Young-diagram inequalities for the SU(5) triangular tube

For each n ∈ ℤ, the sites aₙ, bₙ and cₙ have five states (colours), P swaps two sites, and

H = Σₙ [4 [P(aₙ, aₙ₊₁) + P(bₙ, bₙ₊₁) + P(cₙ, cₙ₊₁)] + P(aₙ, bₙ) + P(bₙ, cₙ) + P(aₙ, cₙ)].

Bound the ground-state energy per cell, e, in exact rationals.

Bounds are rounded outwards (lower ones down, upper ones up), but values after ≈ are rounded to the nearest. The gap and percentages come from the printed bounds.

Averaged over n, let x = ⟨P(aₙ, aₙ₊₁) + P(bₙ, bₙ₊₁) + P(cₙ, cₙ₊₁)⟩/3 and y = ⟨P(aₙ, bₙ) + P(aₙ, cₙ) + P(bₙ, cₙ)⟩/3, so that e = 12x + 3y. A block here is two groups of sites, with one coupling inside each and one between them. The sum P(A) of all swaps in a group equals Σ(column − row) over the boxes of its Young diagram, which has at most five rows and is written by row lengths. The swaps across are P(A; B) = P(A ∪ B) − P(A) − P(B), and α⊗β → γ gives the diagrams of A, B and A ∪ B. A block's lowest level, averaged over its images under the lattice's symmetries, is a linear inequality on the means, and a linear program combines these.

Single bonds give x ≥ −1 and y ≥ −1, so e ≥ −12 − 3 = −15. Such blocks of three, four, five or six gain nothing in x and y alone.

Bring in the uncoupled p = ⟨P(aₙ, bₙ₊₁) + P(aₙ, cₙ₊₁) + P(bₙ, aₙ₊₁) + P(bₙ, cₙ₊₁) + P(cₙ, aₙ₊₁) + P(cₙ, bₙ₊₁)⟩/6, which must cancel in the end:
- 2P(b₁, a₂; a₁) − P(b₁, a₂) is least for [11]⊗[1] → [111], at 2(−3 + 1) − (−1) = −3, tied with [2]⊗[1] → [21], so 2x + 2y − p ≥ −3.
- 3P(a₁, b₂, c₂; b₁, c₁, a₂) − P(a₁, b₂, c₂) − P(b₁, c₁, a₂) is least for [111]⊗[21] → [21111], at 3(−9 + 3 − 0) − (−3) − 0 = −15, tied with [21]⊗[111] → [21111], [21]⊗[21] → [2211] and [3]⊗[3] → [33], so 9x + 10y + 2p ≥ −15.
Then e = (129/14)x + (3/7)(2x + 2y − p) + (3/14)(9x + 10y + 2p) ≥ −129/14 − 9/7 − 45/14 = −96/7 ≈ −13.7143. An optimal point is x = −1, y = −4/7, p = −1/7.

All two-group blocks of up to six among seven consecutive sites (ordered a₁, b₁, c₁, a₂, …), with 5 unknowns, give e ≥ −177/13 ≈ −13.6154 from 4 inequalities, a separate certificate that is not printed. The uncoupled p was picked with hindsight, by trying subsets of the means in this program's certificate.

From above, take products of antisymmetrized blocks. A swap is −1 inside one, and between blocks its mean is the chance of equal colours. Periods of 1, 2, 3 and 4 cells were searched.
- Single sites, repeated every two cells: give colour 1 to a₁, b₂, colour 2 to b₁, a₂, colour 3 to c₁ and colour 4 to c₂. Then x = 0 and y = 0, so e ≤ 0.
- Pairs, repeated every four cells: antisymmetrize a₁a₂ in colours {1, 2}, b₁b₂ in colours {3, 4}, c₁c₂ in colours {1, 5}, a₃a₄ in colours {3, 4}, b₃b₄ in colours {1, 5} and c₃c₄ in colours {2, 3}. Then x = (−6×1 + 6×0)/12 = −1/2 and y = (8×0 + 4×1/4)/12 = 1/12, so e ≤ −23/4 = −5.75.
- Up to five sites, repeated every three cells: antisymmetrize a₁a₂a₃ in colours {1, 2, 3}, b₁b₂b₃ in colours {1, 4, 5} and c₁c₂c₃ in colours {2, 3, 4}. Then x = (−6×1 + 3×1/3)/9 = −5/9 and y = (6×1/9 + 3×2/9)/9 = 4/27, so e ≤ −56/9 ≈ −6.2222.

Numerically, weighted clusters of 7 sites certify e ≥ −13.088 (0.2 s for the best cluster tried), and a matrix-product state of bond dimension 32 certifies e ≤ −8.279 (43 s). The gap between the rational bounds −177/13 (from all two-group blocks) and −56/9 is 7.39, about 66% of the best upper bound's depth below the infinite-temperature energy of 3.

The matrix-product state has x = −0.691, y = 0.003 and p = 0.193 (uncertified).